The mean square radius and mean inverse square radius of a valence electron in Hellmann's pseudopotential, for l = 1

One particle moves in the 3D continuum with H = −½∇² + V, where V = −1/r + 2 exp(−2r)/r. Its lowest state with angular momentum l = 1 is ψ, with energy E₀. Enclose the mean square radius ⟨r²⟩ and the mean inverse square radius ⟨1/r²⟩, using trial functions that are r exp(−κr) times a polynomial of n terms. Bounds are rounded outwards. Widths are taken from the printed bounds; other table entries, intermediate steps and diagnostics use unrounded values.

The bound τ is rounded up, except where it multiplies another number. The table's energies E and the margin after “within” are rounded up too.

The core term is positive, so V ≥ −1/r, and the second l = 1 level is at least that Coulomb problem's, β = −1/18.

Take the radial trial function φ = (1 + r/2)g, with g = r exp(−3r/5). Averages over the density g²r² are [rᵏ exp(−μr)] = (324/3125)(k + 4)!/(6/5 + μ)^(k + 5). Hφ = hg, with h = −4/(5r) + 11/50 − 9r/100 + (2/r + 1) exp(−2r). The squared norm is 1 + 25/6 + 125/24 = 83/8, while [(1 + r/2)h] ≈ −6/25 − 9/50 + 1/12 − 15/16 + 243/20480 + 243/16384 + 0.005793571 ≈ −1.24168 and [h²] ≈ 0.151293. So E ≈ −0.11968, which before rounding leaves the variance σ² ≈ 0.00025922. By Temple and Eckart, φ's angle to ψ has tan θ ≤ τ = σ/(β − E) = 0.016100/0.064124 ≈ 0.2511.

A small angle alone does not bound an unbounded A. But expanding ⟨ψ|A|φ⟩ about either state shows that their means differ by at most τ(Δ + Δ_ψ), where Δ and Δ_ψ are the standard deviations of A in φ and ψ. For A = r², φ has ⟨A⟩ = 74500/2241 ≈ 33.24 and ⟨A²⟩ = 4221875/2241, so Δ = 27.91. The gap limits ψ's spread: Aψ's excited part has the energy ½⟨A′²⟩, so Δ_ψ² ≤ ⟨A′²⟩/(2(β − E)) = 31.19⟨r²⟩. The unknown X = ⟨r²⟩ then obeys X ≤ 40.25 + 1.402√X, so X ≤ 50.19. From below, A ≥ 0 is enough (Weinhold): ⟨A⟩ ≥ ⟨ψ|A|φ⟩²/33.24 ≥ (33.24 − 0.2511×27.91)²/(33.24(1 + τ²)) ≈ 19.47.

For A = 1/r², Hardy's inequality for l = 1 gives A ≤ 8T/9. For l = 1, the kinetic energy T obeys T/2 − 1/r ≥ −1/4, so T ≤ 2(H + 1/4). The error δ = φ − ψ cos θ has ‖δ‖² ≤ τ²/(1 + τ²) = 0.05932 and, by Temple, ⟨δ|H − E₀|δ⟩ = E − E₀ ≤ σ²/(β − E) = 0.004043. So ⟨δ|T|δ⟩ ≤ 2(0.00404 + 0.0593×0.1303) ≈ 0.0236. In φ, ⟨A⟩ = 134/2075 ≈ 0.06458, and since √⟨A⟩ is a norm, cos θ √⟨A⟩ in ψ is within 0.145 of 0.2541. That gives [0.011, 0.170].

Each row takes the round κ with the least τ, in a range set by a numerical estimate of ⟨r⟩, with round coefficients up to n = 2 and Ritz vectors beyond, all evaluated in exact rationals. The times leave out the search:
n | κ | ms | E | σ | τ | ⟨r²⟩ in φ | in ψ | ⟨1/r²⟩ in φ | in ψ
1 | 2/5 | 0.5 | −0.117334 | 0.0271 | 0.438 | 46.88 | [13.7, 89.6] | 0.05333 | [0.000, 0.268]
2 | 3/5 | 1 | −0.119679 | 0.0161 | 0.252 | 33.24 | [19.4, 50.2] | 0.06458 | [0.011, 0.170]
3 | no smaller τ found | – | – | – | – | – | – | – | –
4 | 3/4 | 3 | −0.120107 | 0.00314 | 0.0487 | 32.55 | [29.7, 35.6] | 0.07019 | [0.0558, 0.0864]
6 | 3/4 | 5 | −0.120143 | 0.000828 | 0.0129 | 33.15 | [32.3, 34.0] | 0.06991 | [0.0659, 0.0740]
8 | 3/4 | 7 | −0.120143 | 0.000538 | 0.00834 | 33.15 | [32.6, 33.7] | 0.06991 | [0.0673, 0.0726]
12 | 1 | 15 | −0.120143 | 0.000207 | 0.00321 | 33.15 | [32.95, 33.36] | 0.06991 | [0.0689, 0.0710]

The last intervals are 1.2% and 3.0% of their middles wide. Finite differences (uncertified) give ⟨r²⟩ = 33.15 and ⟨1/r²⟩ = 0.06991, and the rest of the spectrum from −0.054, so β keeps 98% of the gap. The worked φ's true tan θ is 0.043, against 0.26. For ⟨r²⟩, the true Δ_ψ is 30.0, against the last row's bound of 32.2.